Two-sided bounds on the four lowest ¹Pᵉ levels of Ar¹⁶⁺

Two electrons move in continuous space around a fixed nucleus of charge 18. In atomic units,
H = p₁²/2 + p₂²/2 − 18/r₁ − 18/r₂ + 1/r₁₂.
The ¹Pᵉ sector has L = 1, even parity and symmetry in the positions of 1 and 2. It has no s orbitals, so its continuum starts at E∞ = −40.5, the 2p energy of Ar¹⁷⁺. Enclose its lowest levels E₁ ≤ E₂ ≤ E₃ ≤ E₄, relative to the binding energies Bₖ = E∞ − Eₖ.

Bounds and the final ranges are rounded outwards (lower ends down, upper ends up). Gaps, shortfalls and percentages in the text come from the printed numbers, unless stated otherwise.

Dropping the repulsion. Removing the positive term 1/r₁₂ lowers every level and leaves the hydrogenic energies −162/n₁² − 162/n₂², of which those with both particles above 2p lie in the continuum. So E₁ ≥ −58.500 (2p3p), E₂ ≥ −50.625 (2p4p), E₃ ≥ −46.980 (2p5p), E₄ ≥ −45.000 (2p6p) and E₅ ≥ −43.807 (2p7p). These products are symmetrized and coupled to L = 1. The radial functions begin 2p ∝ r exp(−9r), 3p ∝ r(1 − 3r) exp(−6r), 4p ∝ r(1 − 4.5r + 4.05r²) exp(−4.5r), 5p ∝ r(1 − 5.4r + 7.776r² − 3.11r³) exp(−3.6r) and 6p ∝ r(1 − 6r + 10.8r² − 7.2r³ + 1.54r⁴) exp(−3r).

Bazley's projection. Part of the repulsion can be put back: summed over the lowest j of these states, Cauchy–Schwarz gives 1/r₁₂ ≥ Σ |m⟩(D⁻¹)ₘₙ⟨n| with Dₘₙ = ⟨m|r₁₂|n⟩. For 2p3p, 2p4p, 2p5p and 2p6p,
D ≈ [0.766, −0.189, −0.0737, −0.0430; −0.189, 1.32, −0.342, −0.134; −0.0737, −0.342, 2.05, −0.527; −0.0430, −0.134, −0.527, 2.96],
D⁻¹ ≈ [1.37, 0.227, 0.0997, 0.0480; 0.227, 0.841, 0.167, 0.0710; 0.0997, 0.167, 0.547, 0.106; 0.0480, 0.0710, 0.106, 0.361],
whose diagonal keeps 94%, 91%, 88% and 81% of their mean repulsions 1.46, 0.921, 0.620 and 0.444. Adding such a matrix, unrounded, to the j energies and diagonalizing gives the bounds below, for some of the j tried. States left out keep their energies, and are named in brackets where they set a bound.
j | up to | E₁ ≥ | E₂ ≥ | E₃ ≥ | E₄ ≥ | E₅ ≥
1 | 2p3p | −57.195 | −50.625 (2p4p) | −46.980 (2p5p) | −45.000 (2p6p) | −43.807 (2p7p)
2 | 2p4p | −57.152 | −49.833 | −46.980 (2p5p) | −45.000 (2p6p) | −43.807 (2p7p)
4 | 2p6p | −57.135 | −49.785 | −46.432 | −44.632 | −43.807 (2p7p)
5 | 2p7p | −57.132 | −49.780 | −46.423 | −44.613 | −43.533
6 | 2p8p | −57.130 | −49.776 | −46.418 | −44.606 | −43.518
16 | 2p18p | −57.126 | −49.769 | −46.409 | −44.594 | −43.504

Temple and Lehmann. Take the bound on E₅, rounded down, as ρ = −43.51. No level lies between E₄ and ρ, so (H − E₄)(H + 43.51) ≥ 0. Any ψ with ⟨H⟩ < −43.51 and variance σ² then gives E₄ ≥ ⟨H⟩ − σ²/(−43.51 − ⟨H⟩). Temple's bound uses the fourth Rayleigh–Ritz function, and Lehmann's the function that maximizes the right-hand side, among
ψ = AP(Ω) exp(−9r₁ − 2.8r₂) + AP(Ω − 2) exp(−10r₁ − 10r₂) + (1 ↔ 2),
where wⱼ = xⱼ + iyⱼ, A = w₁z₂ − z₁w₂, and each P(n) is any polynomial of degree n in r₁, r₂, r₁₂ (absent for n < 0). For φ = A exp(−9r₁ − 2.8r₂), with θᵢ the angle at particle i,
Hφ/φ ≈ −44.42 − 12.4/r₂ + 1/r₁₂,
[H, r₁₂]φ/φ ≈ −4/r₁₂ + 9 cos θ₁ + 2.8 cos θ₂,
so a factor 1 + 0.25r₁₂ cancels φ's pole at r₁₂ = 0. In ψ the exchange term adds a node there, which changes that factor to 1 + (1/6)r₁₂. The table gives the Ritz upper bound, that function's variance, the two lower bounds, and the gap from Lehmann to Ritz.
Ω | terms | Ritz | σ² | Temple | Lehmann | gap/B₄ | seconds
1 | 4 | −17.6 | 953 | – | – | – | 0.03
2 | 10 | −26.7 | 51.0 | – | – | – | 0.04
3 | 21 | −43.983 | 34.5 | −117 | −46.3 | 0.57 | 0.1
4 | 38 | −44.5650 | 0.0582 | −44.621 | −44.5680 | 7.4e-4 | 0.2
5 | 63 | −44.566098 | 4.10e-4 | −44.56649 | −44.56621 | 2.8e-5 | 0.5
7 | 142 | −44.56610137 | 1.41e-6 | −44.5661028 | −44.56610203 | 1.6e-7 | 2
Up to Ω = 2 the Ritz value exceeds −43.51, so no lower bound is given. Interval arithmetic certifies −44.56610203 ≤ E₄ ≤ −44.56610137, and the upper bound gives the scale B₄ ≈ 4.066.

A certificate of 11 terms:
ψ = (1 − 6.886r₂ − 0.08536r₁₂ + 12.75r₂² + 0.1152r₂r₁₂ + 0.03907r₁₂² − 8.435r₂³ − 0.06453r₂r₁₂² + 1.76r₂⁴ + 0.008538r₂r₁₂³) A exp(−9r₁ − 2.8r₂) + (0.8499r₂) A exp(−10r₁ − 10r₂) + (1 ↔ 2)
has ⟨H⟩ ≈ −44.56256 and σ² ≈ 0.00784. Subtracting 0.00784/1.05256 gives E₄ ≥ −44.5701, which is 9.8e-4 B₄ short of the upper bound. Refitting without each term in turn, with unrounded coefficients, multiplies the shortfall by 33, 160, 2.5, 360, 1.7, 1.7, 440, 1.7, 480, 1.5, 2.1.

Lehmann's bound on E₄ at Ω = 5, with other proved values of ρ, each rounded down, and its shortfall from the upper bound −44.56610137:
level that ρ bounds, and how | ρ | E₄ ≥ | shortfall/B₄
E₅, no repulsion | −43.807 | −44.56625 | 3.7e-5
E₅, as above | −43.51 | −44.56621 | 2.7e-5
Lehmann's method can also skip a level. Bazley gives E₆ ≥ −42.8, and if (H − E)(H + 42.8) is negative on a two-dimensional space, then two levels lie in between, so E₄ > E. At Ω = 5 that gives E₄ ≥ −44.56617, and cuts the shortfall from 2.7e-5 to 1.7e-5 B₄.

Level 3. The lower bound on E₄, rounded down, now serves as ρ = −44.57, with
ψ = AP(Ω) exp(−9r₁ − 3.4r₂) + AP(Ω − 2) exp(−10r₁ − 10r₂) + (1 ↔ 2). Its first term has Hφ/φ ≈ −46.28 − 11.2/r₂ + 1/r₁₂.
Ω | terms | Ritz | σ² | Temple | Lehmann | gap/B₃ | seconds
1 | 4 | −20.5 | 330 | – | – | – | 0.02
2 | 10 | −44.5 | 83.6 | – | – | – | 0.04
3 | 21 | −46.3719 | 0.0219 | −46.385 | −46.3738 | 3.2e-4 | 0.1
4 | 38 | −46.372459 | 2.94e-4 | −46.37263 | −46.37257 | 1.9e-5 | 0.2
5 | 63 | −46.3724615 | 5.55e-5 | −46.372493 | −46.372481 | 3.3e-6 | 0.5
7 | 142 | −46.372461743 | 5.76e-7 | −46.37246207 | −46.37246194 | 3.4e-8 | 2
Up to Ω = 2 the Ritz value exceeds −44.57, so no lower bound is given. At Ω = 3, by the unrounded values, Lehmann gives up about 4.7e-4 in ⟨H⟩ to cut σ² from 0.0219 to 0.00406. So −46.37246194 ≤ E₃ ≤ −46.372461743, and the upper bound gives the scale B₃ ≈ 5.872.

A certificate of 10 terms:
ψ = (1 − 5.637r₂ − 0.08797r₁₂ + 8.286r₂² + 0.09197r₂r₁₂ + 0.03272r₁₂² − 3.525r₂³ − 0.03162r₂r₁₂² + 0.1418r₂⁴) A exp(−9r₁ − 3.4r₂) + (0.3552r₂r₁₂) A exp(−10r₁ − 10r₂) + (1 ↔ 2)
has ⟨H⟩ ≈ −46.37238 and σ² ≈ 0.00241. Subtracting 0.00241/1.80238 gives E₃ ≥ −46.3738, which is 2.3e-4 B₃ short of the upper bound. Refitted without each term in turn, the shortfall grows by factors of 85, 110, 4.2, 88, 2.5, 2.6, 39, 3.4, 2.3, 1.3.

Uncertified moments of three trial functions for E₃, where a cusp is the mean logarithmic slope of ψ/A at contact:
function | Ritz, Ω = 3 | Lehmann, Ω = 3 | Ritz, Ω = 7
⟨r₁⟩ = ⟨r₂⟩ | 1.204 | 1.210 | 1.196
⟨r₁₂⟩ | 2.154 | 2.166 | 2.139
⟨1/r₁₂⟩ | 0.5910 | 0.5845 | 0.5949
cusp in r₁ (Kato's value: −9) | −8.986 | −9.001 | −9.000

Level 2. The lower bound on E₃, rounded down, now serves as ρ = −46.38, with
ψ = AP(Ω) exp(−9r₁ − 4.2r₂) + AP(Ω − 2) exp(−10r₁ − 10r₂) + (1 ↔ 2). Its first term has Hφ/φ ≈ −49.32 − 9.6/r₂ + 1/r₁₂.
Ω | terms | Ritz | σ² | Temple | Lehmann | gap/B₂ | seconds
1 | 4 | −47.92 | 84.2 | −103 | −56.8 | 0.96 | 0.03
2 | 10 | −49.7169 | 0.129 | −49.756 | −49.7257 | 9.5e-4 | 0.04
3 | 21 | −49.720525 | 7.94e-4 | −49.72077 | −49.72070 | 1.9e-5 | 0.1
4 | 38 | −49.72053196 | 9.04e-5 | −49.720560 | −49.720552 | 2.2e-6 | 0.3
5 | 63 | −49.72053232 | 2.05e-5 | −49.7205385 | −49.7205361 | 4.1e-7 | 0.6
7 | 142 | −49.72053238324 | 3.10e-7 | −49.720532477 | −49.720532445 | 6.7e-9 | 2
At Ω = 2, by the unrounded values, Lehmann gives up about 0.0031 in ⟨H⟩ to cut σ² from 0.129 to 0.0395. So −49.720532445 ≤ E₂ ≤ −49.72053238324, and the upper bound gives the scale B₂ ≈ 9.221.

A certificate of 9 terms:
ψ = (1 − 4.79r₂ − 0.0723r₁₂ + 4.72r₂² + 0.0193r₁r₂ + 0.082r₂r₁₂ − 0.0364r₁r₁₂ − 0.476r₂³ + 0.0137r₁r₂r₁₂) A exp(−9r₁ − 4.2r₂) + (1 ↔ 2)
has ⟨H⟩ ≈ −49.72021 and σ² ≈ 0.00671. Subtracting 0.00671/3.34021 gives E₂ ≥ −49.7223, which is 1.9e-4 B₂ short of the upper bound. Refitted without each term in turn, the shortfall grows by factors of 70, 86, 5.2, 47, 1.1, 3.7, 1.1, 4.0, 1.1.

Where the slack in E₂ is. By quadrature, each range of the larger distance holds these shares of the Ritz function's probability and variance:
max(r₁, r₂) | probability at Ω = 5 | σ² at Ω = 2 | σ² at Ω = 5
below 0.1 | < 0.1% | 0.8% | 0.4%
0.1 to 0.4 | 2.2% | 57.5% | 30.4%
0.4 to 1 | 15.9% | 26.9% | 53.8%
1 to 3 | 81.9% | 14.8% | 15.0%
above 3 | < 0.1% | < 0.1% | 0.4%

Level 1. The lower bound on E₂, rounded down, now serves as ρ = −49.73, with
ψ = AP(Ω) exp(−9r₁ − 5.7r₂) + AP(Ω − 2) exp(−10r₁ − 10r₂) + (1 ↔ 2). Its first term has Hφ/φ ≈ −56.745 − 6.6/r₂ + 1/r₁₂.
Ω | terms | Ritz | σ² | Temple | Lehmann | gap/B₁ | seconds
0 | 1 | −55.3 | 84.5 | −71 | −71 | 0.95 | 0.02
1 | 4 | −57.05847 | 0.0452 | −57.0647 | −57.0614 | 1.8e-4 | 0.03
2 | 10 | −57.05905 | 0.00112 | −57.05921 | −57.05917 | 7.2e-6 | 0.04
3 | 21 | −57.0590557 | 1.60e-4 | −57.059078 | −57.059069 | 8.0e-7 | 0.1
5 | 63 | −57.059056339 | 3.97e-6 | −57.05905689 | −57.05905669 | 2.1e-8 | 0.6
So −57.05905669 ≤ E₁ ≤ −57.059056339, and the upper bound gives the scale B₁ ≈ 16.56.

A certificate of 8 terms:
ψ = (1 − 3.7r₂ − 0.43r₁ + 0.62r₁r₂ − 0.24r₂r₁₂ + 0.057r₁₂² + 0.09r₂²r₁₂ − 0.25r₁r₂r₁₂) A exp(−9r₁ − 5.7r₂) + (1 ↔ 2)
has ⟨H⟩ ≈ −57.058906 and σ² ≈ 0.00293. Subtracting 0.00293/7.328906 gives E₁ ≥ −57.05931, which is 1.5e-5 B₁ short of the upper bound. Refitted without each term in turn, the shortfall grows by factors of 260, 1800, 9.3, 9.5, 11, 2.1, 1.9, 6.3.

What mattered for E₁. With the space at Ω = 3 restricted in one way at a time, the unrounded bounds lie this far from the unrounded Ritz value at Ω = 5, in units of B₁:
restriction | terms | Ritz above | Lehmann below
full space | 21 | 3.6e-8 | 7.2e-7
without exp(−10r₁ − 10r₂) | 20 | 3.9e-8 | 7.5e-7
no r₁₂ in P | 11 | 8.9e-5 | 5.6e-4
even powers of r₁₂ in P | 14 | 7.9e-6 | 1.2e-4
P linear in r₁₂ | 17 | 8.9e-7 | 1.3e-5
P quadratic in r₁₂ | 20 | 5.5e-8 | 1.2e-6
exact cusps for each exponential | 9 | 2.2e-6 | 1.2e-5

Larger spaces. Extra terms can go into a higher degree, or into tighter exponentials. With each ρ unchanged:
level | added to ψ | Ω | terms | Ritz | Lehmann | gap/Bₖ | seconds
E₁ | none | 11 | 459 | −57.059056348617 | −57.059056348636 | 1.1e-12 | 20
E₁ | AP(Ω − 3) exp(−30r₁ − 30r₂) | 11 | 529 | −57.0590563486180 | −57.0590563486207 | 1.6e-13 | 20
E₁ | AP(Ω − 3) exp(−30r₁ − 30r₂) + AP(Ω − 4) exp(−90r₁ − 90r₂) | 12 | 745 | −57.05905634861804 | −57.05905634861854 | 3.0e-14 | 60
E₂ | none | 11 | 459 | −49.720532383830 | −49.720532383908 | 8.5e-12 | 10
E₂ | AP(Ω − 3) exp(−30r₁ − 30r₂) | 11 | 529 | −49.720532383830 | −49.720532383844 | 1.5e-12 | 20
E₂ | AP(Ω − 3) exp(−30r₁ − 30r₂) + AP(Ω − 4) exp(−90r₁ − 90r₂) | 12 | 745 | −49.7205323838304 | −49.7205323838324 | 2.2e-13 | 50
E₃ | none | 11 | 459 | −46.37246174491 | −46.37246174508 | 2.9e-11 | 30
E₃ | AP(Ω − 3) exp(−30r₁ − 30r₂) | 11 | 529 | −46.372461744914 | −46.372461744945 | 5.3e-12 | 30
E₃ | AP(Ω − 3) exp(−30r₁ − 30r₂) + AP(Ω − 4) exp(−90r₁ − 90r₂) | 12 | 745 | −46.3724617449144 | −46.3724617449188 | 7.5e-13 | 80
E₄ | none | 11 | 459 | −44.56610137701 | −44.56610137732 | 7.6e-11 | 10
E₄ | AP(Ω − 3) exp(−30r₁ − 30r₂) | 11 | 529 | −44.566101377018 | −44.566101377079 | 1.5e-11 | 20
E₄ | AP(Ω − 3) exp(−30r₁ − 30r₂) + AP(Ω − 4) exp(−90r₁ − 90r₂) | 12 | 745 | −44.5661013770189 | −44.5661013770273 | 2.1e-12 | 50
Each level's first gap divided by its second is 6.9 for E₁, 5.7 for E₂, 5.5 for E₃ and 5.1 for E₄. The best bounds are −57.05905634861854 ≤ E₁ ≤ −57.05905634861804, −49.7205323838324 ≤ E₂ ≤ −49.7205323838304, −46.3724617449188 ≤ E₃ ≤ −46.3724617449144 and −44.5661013770273 ≤ E₄ ≤ −44.5661013770189.

Bazley's slack. At j = 16, with an eigenvector of about 0.999 2p3p − 0.033 2p4p − 0.010 2p5p − 0.0052 2p6p + …, the bound E₁ ≥ −57.126 falls short of the best upper bound by 0.0040 B₁. By the unrounded bounds, adding the single state 3p4p recovers 0.0090% of the shortfall and 3d4d 6.7%. These gains needn't add, and these states together recover 6.8%.

What follows. Far out, the outer electron feels −17/r, so B = 144.5/ν² defines an effective quantum number ν. One unit of energy is about 27.211 eV, and the approximate values come from the lower ends. The last 3 columns show how far each lower bound falls short of the best upper one, divided by that level's scale.
k | Bₖ | ≈ Bₖ in eV | ν | no repulsion | Bazley | Lehmann
1 | 16.55905634861804 to 16.55905634861854 | 451 | 2.954 to 2.955 | 0.087 | 0.0040 | 3.0e-14
2 | 9.2205323838304 to 9.2205323838324 | 251 | 3.958 to 3.959 | 0.098 | 0.0053 | 2.2e-13
3 | 5.8724617449144 to 5.8724617449188 | 160 | 4.960 to 4.961 | 0.10 | 0.0062 | 7.5e-13
4 | 4.0661013770189 to 4.0661013770273 | 111 | 5.961 to 5.962 | 0.11 | 0.0069 | 2.1e-12
A separate calculation by the same method puts the ¹S ground state between −312.907186076624 and −312.907186076610, so in this nonrelativistic model E₁ lies 255.848129727991 to 255.848129728006 above it, or about 6962 eV.